Thermal magnetization of the spin-½ Heisenberg antiferromagnet in a field on the prismatic pentagonal lattice at T = 12

The infinite prismatic pentagonal lattice has sites A, B and C in each cell (x,y). The bonds are A–B, A–B(−1,0), A–C(0,−1), B–C, C–C(1,0) and their translates, where a bare letter means cell 0. Each site has Pauli matrices σ = (X, Y, Z), and H is the sum of σᵢ·σⱼ over bonds and −2 Zᵢ over sites. Bound ⟨Z₁⟩, where spin 1 is on A, in any equilibrium state at temperature T = 12 that has all of H's symmetries.

Bounds are rounded outwards (lower ones down, upper ones up), unless marked "about". Gaps come from the printed numbers.

In equilibrium no local operator a can lower the free energy, which gives the energy–entropy balance ⟨a†[H,a]⟩/T ≥ ⟨a†a⟩ ln(⟨a†a⟩/⟨aa†⟩). The right side is convex, and so at least its tangent (1 + t)⟨a†a⟩ − c⟨aa†⟩ whenever c ≥ eᵗ.

Number the nearby sites 2 = B, 3 = B(−1,0), 4 = C(0,−1), 5 = A(1,0), 6 = C. Then [H, X₁] = −2iZ₁Y₂ + 2iY₁Z₂ − 2iZ₁Y₃ + 2iY₁Z₃ − 2iZ₁Y₄ + 2iY₁Z₄ − 4iY₁ and [H, Z₁] = −2iY₁X₂ + 2iX₁Y₂ − 2iY₁X₃ + 2iX₁Y₃ − 2iY₁X₄ + 2iX₁Y₄, and so on. Symmetry, with complex conjugation, reduces the averages needed below to m₁ = ⟨Z₁⟩, m₂ = ⟨X₁X₂⟩, m₃ = ⟨Z₁Z₂⟩, m₄ = ⟨X₁X₄⟩, m₅ = ⟨Z₁Z₄⟩, m₆ = ⟨Z₄⟩, m₇ = ⟨X₁X₂Z₄⟩, m₈ = ⟨X₂X₃⟩, m₉ = ⟨X₂X₄⟩, m₁₀ = ⟨X₁Z₂X₄⟩, m₁₁ = ⟨Z₁Z₂Z₃⟩, m₁₂ = ⟨Z₁Z₂Z₄⟩, m₁₃ = ⟨Z₂Z₃⟩, m₁₄ = ⟨Z₂Z₄⟩, m₁₅ = ⟨X₁X₂Z₃⟩, m₁₆ = ⟨Z₁X₂X₃⟩ and m₁₇ = ⟨Z₁X₂X₄⟩. Each inequality is scaled to whole numbers.

For a lower bound:
a = X₂ + iY₂ has ⟨a†a⟩ = 2 − 2m₁, ⟨aa†⟩ = 2 + 2m₁ and ⟨a†[H,a]⟩ = −8 + 16m₁ − 8m₂ − 8m₃ − 4m₄ − 4m₅ + 4m₆, and with t = 1/8, c = 17/15 gives −39 + 351m₁ − 40m₂ − 40m₃ − 20m₄ − 20m₅ + 20m₆ ≥ 0.
a = X₂ + iY₂ − X₁Z₂ − iY₁Z₂ has ⟨a†a⟩ = 4 − 4m₁ − 4m₂, ⟨aa†⟩ = 4 + 4m₁ + 4m₂ and ⟨a†[H,a]⟩ = −8 + 24m₁ − 16m₂ − 16m₃ − 16m₄ − 8m₅ + 8m₆ − 8m₇ + 8m₈ + 8m₉ + 8m₁₀, and with t = 1/2, c = 5/3 gives 22m₁ + 17m₂ − 2m₃ − 2m₄ − m₅ + m₆ − m₇ + m₈ + m₉ + m₁₀ ≥ 0.
a = X₂ + iY₂ + Z₁X₂ + iZ₁Y₂ has ⟨a†a⟩ = 4 − 4m₃, ⟨aa†⟩ = 4 + 8m₁ + 4m₃ and ⟨a†[H,a]⟩ = −8 + 8m₁ − 32m₂ − 16m₄ − 8m₅ + 8m₆ − 8m₁₁ − 8m₁₂ + 8m₁₃ + 8m₁₄, and with t = 1/2, c = 5/3 gives 21m₁ − 4m₂ + 19m₃ − 2m₄ − m₅ + m₆ − m₁₁ − m₁₂ + m₁₃ + m₁₄ ≥ 0.
The positive operator (1 − Z₄)(1 − Z₁) gives 1 − m₁ + m₅ − m₆ ≥ 0.
Added with weights 2, 6, 5, 48, these make −30 + 891m₁ + 2m₂ + 3m₃ − 62m₄ − 3m₅ + 3m₆ − 6m₇ + 6m₈ + 6m₉ + 6m₁₀ − 5m₁₁ − 5m₁₂ + 5m₁₃ + 5m₁₄ ≥ 0. As no m exceeds 1 in size, m₁ ≥ −29/297, about −0.098.

For an upper bound:
a = X₂ − iY₂ − X₁ + iY₁ has ⟨a†a⟩ = 4 + 4m₁ − 4m₂, ⟨aa†⟩ = 4 − 4m₁ − 4m₂ and ⟨a†[H,a]⟩ = 16 − 8m₁ − 40m₂ − 24m₃ − 8m₄ − 8m₅ − 8m₆ + 8m₇ + 8m₁₅ − 8m₁₆ − 8m₁₇, and with t = 1/2, c = 5/3 gives 3 − 20m₁ − 6m₂ − 3m₃ − m₄ − m₅ − m₆ + m₇ + m₁₅ − m₁₆ − m₁₇ ≥ 0.
a = X₂ − iY₂ + X₁ − iY₁ has ⟨a†a⟩ = 4 + 4m₁ + 4m₂, ⟨aa†⟩ = 4 − 4m₁ + 4m₂ and ⟨a†[H,a]⟩ = 16 + 8m₁ + 8m₂ − 8m₃ − 8m₄ − 8m₅ − 8m₆ − 8m₇ − 8m₁₅ + 8m₁₆ + 8m₁₇, and with t = 1, c = 11/4 gives 13 − 55m₁ + 11m₂ − 2m₃ − 2m₄ − 2m₅ − 2m₆ − 2m₇ − 2m₁₅ + 2m₁₆ + 2m₁₇ ≥ 0.
a = X₂ − iY₂ − Z₁X₂ + iZ₁Y₂ has ⟨a†a⟩ = 4 − 4m₃, ⟨aa†⟩ = 4 − 8m₁ + 4m₃ and ⟨a†[H,a]⟩ = 24 − 8m₁ − 32m₂ − 32m₃ − 16m₄ − 8m₅ − 8m₆ + 8m₁₁ + 8m₁₂ + 8m₁₃ + 8m₁₄, and with t = 1, c = 11/4 gives 15 − 68m₁ − 8m₂ + 49m₃ − 4m₄ − 2m₅ − 2m₆ + 2m₁₁ + 2m₁₂ + 2m₁₃ + 2m₁₄ ≥ 0.
The positive operator (1 + Z₄)(1 + Z₁) gives 1 + m₁ + m₅ + m₆ ≥ 0.
Added with weights 11, 7, 1, 27, these make 166 − 646m₁ + 3m₂ + 2m₃ − 29m₄ − 3m₇ + 2m₁₁ + 2m₁₂ + 2m₁₃ + 2m₁₄ − 3m₁₅ + 3m₁₆ + 3m₁₇ ≥ 0. As no m exceeds 1 in size, m₁ ≤ 110/323, about 0.341.

Imposing this for every a on k connected sites, at 12 equally spaced t up to ±0.6875, with stationarity and positive density matrices on k + 1 sites, is a semidefinite program. Gaps are relative to the last interval's midpoint, 0.129.
k | shapes of k sites | unknown averages | m₁ ≥ | m₁ ≤ | gap | time
1 | 2 | 8 | −0.172 | 0.352 | 406% | 0.2 s
2 | 3 | 35 | 0.075 | 0.178 | 80% | 0.5 s
3 | 5 | 233 | 0.098 | 0.160 | 48% | 14 s

At k = 3, the range is [−1.000, 1.000] without the balance inequalities, [0.094, 0.235] with only the negative t, [0.089, 0.160] with only the positive t, and [0.097, 0.162] with four t up to ±0.5625. Leaving out stationarity changes neither end by as much as 0.001. At other temperatures, with the t spaced to suit, it is [0.037, 0.042] at T = 48, [0.065, 0.081] at T = 24, [0.089, 0.304] at T = 6 and [−0.004, 0.491] at T = 3.